Diffusion coefficient of an exclusion process with longer or concerted jumps

Each site of an infinite chain is empty (0) or holds a particle (1). Strings of adjacent sites change at these rates:
0100 ⇌ 0010: 2 both ways
0101 ⇌ 0011: 4 both ways
1100 ⇌ 1010: 4 both ways
1101 ⇌ 1011: 1 both ways
1100 ⇌ 0011: 1/2 both ways
1110 ⇌ 0111: 1 both ways
In equilibrium the sites are independent, and 0, 1 have probabilities 1/3, 2/3. Particles are conserved, so there is no gap: if nothing else is conserved, hydrodynamics predicts that a wave of small wave number k relaxes at the rate Dk². Bound the Green–Kubo coefficient D.

Bounds are rounded outwards (lower ones down, upper ones up). Percentages come from the printed bounds, and the one after “at least” is rounded down.

The density is 2/3, and the particle number's variance per site is χ = 2/9. By the Varadhan–Spohn formula, Dχ is the infimum of ΣPc(d + δG)². The sum is over the forward moves, of probability P, rate c and particle displacement d, and δG is the change in any weighted count G of local patterns. G = 0 gives Dχ ≤ (2/81)(2) + (4/81)(4) + (4/81)(4) + (8/81) + (4/81)(1/2)(16) + (8/81)(9) = 148/81, so D ≤ 74/9.

Upper bounds. Let N count a pattern, with * for any site. Scaling one count optimally removes b²/A, where b = ΣPc·d·δG and A = ΣPc·δG². For G = N(1*11) − N(11*1), the flux Pc, in units of 1/59049, splits by (d, δG) as (1, −1): 11520, (1, 0): 16164, (1, 1): 3744, (1, 2): 648, (3, −2): 32, (3, −1): 736, (3, 0): 4296, (3, 1): 736, (3, 2): 32, (4, −2): 72, (4, −1): 504, (4, 0): 882. The distinct gains from a pattern of up to 4 sites that contains no 0, alone or less its mirror image:
G | b | A | D ≤
N(1*11) | −56/729 | 724/2187 | 8.143
N(1*11) − N(11*1) | −112/729 | 2264/6561 | 7.915

Lower bounds. Take other reversible rates a, of either sign, on the same moves, such that forward minus backward rates in a window equal h(window less its last site) − h(window less its first). Then ΣPa·δG = 0 for every G, and Cauchy–Schwarz gives Dχ ≥ (ΣPad)²/Σ(Pa²/c).
With each rule padded to 4 sites, take a = 7 for 0100→0010, 3 for 0101→0011, 3 for 1100→1010, 2 for 1101→1011, 3 for 1100→0011, 5 for 1110→0111. Then h = 7[*1*] − [*11] + 4[1*1] − [11*] + 2[111], where brackets test a pattern. So Dχ ≥ (74/27)²/(371/81), and D ≥ 7.380.
With each rule padded to 6 sites, take a = 6 for 001000→000100, 13 for 001001→000101, 13 for 101000→100100, 20 for 101001→100101, 7 for 001010→000110, 6 for 001011→000111, 14 for 101010→100110, 13 for 101011→100111, 7 for 011000→010100, 14 for 011001→010101, 6 for 111000→110100, 13 for 111001→110101, 8 for 011010→010110, 6 for 011011→010111, 6 for 111010→110110, 4 for 111011→110111, 8 for 011000→000110, 8 for 011001→000111, 8 for 111000→100110, 8 for 111001→100111, 12 for 011100→001110, 13 for 011101→001111, 13 for 111100→101110, 14 for 111101→101111. Then h = 6[**1**] + 7[**1*1] + 9[**11*] − 8[**111] − 7[*1**1] + 6[*1*1*] + 8[*1*11] + 9[*11**] − 4[*111*] + [*1111] − 7[1**1*] + 7[1*1**] − [1*111] + 8[11*1*] + [11*11] − 8[111**] − [111*1] + [1111*]. So Dχ ≥ (1828/243)²/(8102/243), and D ≥ 7.637.

Optimizing over all patterns, or all such rates, within a window:
sites | independent choices of a | D ≥ | D ≤ | seconds
2 | – | – | 8.223 | <0.01
3 | – | – | 8.223 | <0.01
4 | 4 | 7.384 | 7.915 | 0.01
5 | – | – | 7.911 | 0.02
6 | 8 | 7.640 | 7.9064 | 0.1
7 | – | – | 7.9052 | 0.7
8 | 24 | 7.863 | 7.9050 | 2
10 | 86 | 7.8995 | – | 2

So 7.8995 ≤ D ≤ 7.9050, a width of 0.070% of the upper bound. The uncorrelated estimate G = 0 is too high by at least 4.0%. With the same rates at other densities (a on 8 sites, G on 7):
density | bound from G = 0 | D ≥ | D ≤
2/11 | 4.050 | 3.877 | 3.887
2/5 | 6.160 | 5.732 | 5.770
6/7 | 9.347 | 9.237 | 9.252
18/19 | 9.779 | 9.760 | 9.763